Choosing moments to bound the energy of a seven-site cluster with 16 bonds in the attractive Hubbard model

The seven sites have one orbital each, and the 16 bonds are 1–2–…–7, 1–4, 1–6, 1–7, 2–4, 2–5, 2–6, 2–7, 3–6, 4–6 and 4–7. The Hamiltonian is H = −t Σ hᵢⱼ + U Σ nᵢ↑nᵢ↓, where hᵢⱼ = Σσ (c†ᵢσ cⱼσ + h.c.) hops along a bond. Here t = 1 and U = −2, so energies are in units of t.

E₀ is the lowest energy of this finite lattice model with seven electrons. Which of nine families of constraints raise a lower bound on it most?

Bounds are rounded outwards (lower ones down, upper ones up), and in the table of candidates, shares between 1.5% and 2% are rounded down. Unless stated otherwise, gaps and percentages come from the printed numbers.

The one-electron levels are −4.817, −0.531, 0, 1 (three times) and 2.348, so seven free electrons leave an open shell, with one in the three orbitals at 1, at a total of −9.70. With the interaction, the best determinant found gives E₀ ≤ −14.0210, and a Lanczos vector of spin 1/2 over 1225 determinants gives E₀ ≤ −14.1378. Their difference, 0.1168, serves as the correlation energy.

A ground state chosen with total Sᶻ = ½ makes the matrix ⟨A†B⟩ positive semidefinite for A, B in any list of operators, and has ⟨A†(Σnᵢ − 7)⟩ = ⟨A†(Sᶻ − ½)⟩ = 0, so the least ⟨H⟩ under these conditions is a lower bound. The first list has 1, cᵢσ, nᵢ, nᵢ↑nᵢ↓, cᵢ↑cᵢ↓, the spins Sᵢ and their adjoints. Averaging over the 24 permutations of the sites that preserve H leaves 78 unknown moments, and the bound is −15.6957, which up to rounding is the free value plus U for three pairs. No state has the optimal moments found. They make site 3 empty, single and double with probabilities p₀ = 0.207, p₁ = 0.000 and p₂ = 0.793, for which Cauchy–Schwarz limits √(⟨h₂₃⟩² + ⟨h₃₄⟩² + ⟨h₃₆⟩²) to √(8p₁)(√p₀ + √p₂) = 0.00, yet they have √(0.649² + 0.649² + 0.649²) = 1.12.

At site 3 the equations of motion are
  [c₃↑, H] = −c₂↑ − c₄↑ − c₆↑ − 2n₃↓c₃↑,
  [n₃↓c₃↑, H] = −2n₃↓c₃↑ − (n₃↓c₂↑ − S⁻₃c₂↓ + c†₂↓c₃↑c₃↓) − (n₃↓c₄↑ − S⁻₃c₄↓ + c†₄↓c₃↑c₃↓) − (n₃↓c₆↑ − S⁻₃c₆↓ + c†₆↓c₃↑c₃↓).
They suggest some of these nine candidates, each taken together with adjoints, spin-rotated images and i ↔ j:
- Hubbard operators: nᵢ↓cᵢ↑ on the 7 sites
- bond hops: c†ᵢσ cⱼσ′ on the 16 bonds
- spin-dressed electrons: Sᶻᵢcⱼ↑ + S⁻ᵢcⱼ↓ on the 16 bonds
- pair-dressed holes: c†ⱼ↓cᵢ↑cᵢ↓ on the 16 bonds
- spin twists: Sᵢ×Sⱼ on the 16 bonds
- assisted hops: Σσ (nᵢ,−σ − ½)c†ᵢσ cⱼσ on the 16 bonds
- distant charge dressings: nᵢcₖ↑ on the 5 pairs i, k two bonds apart
- distant pairs: cᵢσ cₖσ′ on the 5 pairs i, k two bonds apart
- three-site density matrices: ρ ⪰ 0 on the 31 connected triples

Each round tries every candidate left. The table gives the share of the remaining gap that it closes, and the best is kept. A row ends when its family is kept. We stop after five rounds. Figures for sets whose bounds aren't printed use unrounded values.

candidate | round 1 | round 2 | round 3 | round 4 | round 5
Hubbard operators | 89%
bond hops | 87% | 69%
spin-dressed electrons | 37% | 54% | 49% | 44% | 80%
pair-dressed holes | 0% | 37% | 56% | 57%
spin twists | 0% | 0% | 11% | 8% | 8%
assisted hops | 27% | 0.1% | 44% | 40% | 32%
distant charge dressings | 0% | 17% | 38% | 22% | 22%
distant pairs | 0% | 0% | 1.6% | 1% | 1%
three-site density matrices | 57% | 53% | 64%

round | added | moments | largest block | seconds for the kept set | E₀ ≥ | gap/correlation energy
1 | Hubbard operators | 108 | 11 | 0.08 | −14.3113 | 149%
2 | bond hops | 245 | 35 | 0.2 | −14.1921 | 46%
3 | three-site density matrices | 736 | 35 | 1.1 | −14.1571 | 17%
4 | pair-dressed holes | 774 | 35 | 1.2 | −14.1461 | 7.1%
5 | spin-dressed electrons | 857 | 35 | 1.9 | −14.1395 | 1.5%

The pair-dressed holes work together with the Hubbard operators: they raise the bound by under 0.001 in round 1, but by 0.065 in round 2. Once the Hubbard operators are in, the gain from bond hops falls from 1.358 to 0.1192. Leaving one family out of the final set multiplies its gap by 19 (Hubbard operators), 2.3 (bond hops), 3.3 (three-site density matrices), 6.7 (pair-dressed holes) and 4.9 (spin-dressed electrons).

Here are some uncertified moments of the optima found, beside the symmetry-averaged trial state's. Some spin correlations are left out.

moment | round 1 | round 2 | round 5 | trial state
⟨n₁⟩ | 1.184 | 1.216 | 1.269 | 1.271
⟨n₂⟩ | 0.481 | 0.423 | 0.369 | 0.368
⟨n₃⟩ | 1.594 | 1.650 | 1.677 | 1.678
⟨n₁↑n₁↓⟩ | 0.393 | 0.380 | 0.383 | 0.383
⟨n₂↑n₂↓⟩ | 0.113 | 0.073 | 0.045 | 0.044
⟨n₃↑n₃↓⟩ | 0.685 | 0.713 | 0.720 | 0.720
⟨h₁₂⟩ | 0.493 | 0.501 | 0.510 | 0.510
⟨h₁₇⟩ | 0.687 | 0.636 | 0.544 | 0.541
⟨h₂₃⟩ | 0.612 | 0.606 | 0.611 | 0.611
⟨h₂₄⟩ | 0.669 | 0.701 | 0.729 | 0.730
⟨S₁·S₂⟩ | – | – | −0.021 | −0.022
⟨S₁·S₇⟩ | – | – | 0.043 | 0.044
⟨S₂·S₃⟩ | – | – | −0.033 | −0.033
⟨S₂·S₄⟩ | – | – | −0.046 | −0.046

The mean occupations per one-electron orbital, each rounded on its own, are:

level | round 1 | round 2 | round 5 | trial state
−4.817 | 1.988 | 1.981 | 1.983 | 1.983
−0.531 | 1.917 | 1.941 | 1.964 | 1.965
0.000 | 1.903 | 1.971 | 1.989 | 1.991
1.000 | 0.378 | 0.348 | 0.336 | 0.335
2.348 | 0.058 | 0.064 | 0.057 | 0.056

With the multipliers checked in interval arithmetic, the families kept give −14.1395 ≤ E₀ ≤ −14.1378. For other values of U, here is the bracket with the first list and Hubbard operators, and the share of it that one more family closes.

U | −8 | 1 | 2 | 4 | 8 | 16
E₀ ≤ | −29.760 | −7.891 | −6.440 | −4.848 | −3.060 | −1.761
E₀ ≥ | −30.741 | −8.025 | −7.217 | −6.115 | −4.689 | −3.094
bond hops | 35% | 61% | 49% | 44% | 43% | 46%
spin-dressed electrons | 18% | 80% | 74% | 78% | 83% | 93%
pair-dressed holes | 28% | 19% | 16% | 10% | 6% | 5%
spin twists | 0% | 0% | 0% | 0% | 0% | 0%
assisted hops | 8% | 2% | 19% | 31% | 44% | 66%
distant charge dressings | 9% | 11% | 5% | 3% | 1% | 0.2%
distant pairs | 0% | 0% | 0% | 0% | 0% | 0%
three-site density matrices | 47% | 38% | 52% | 56% | 60% | 69%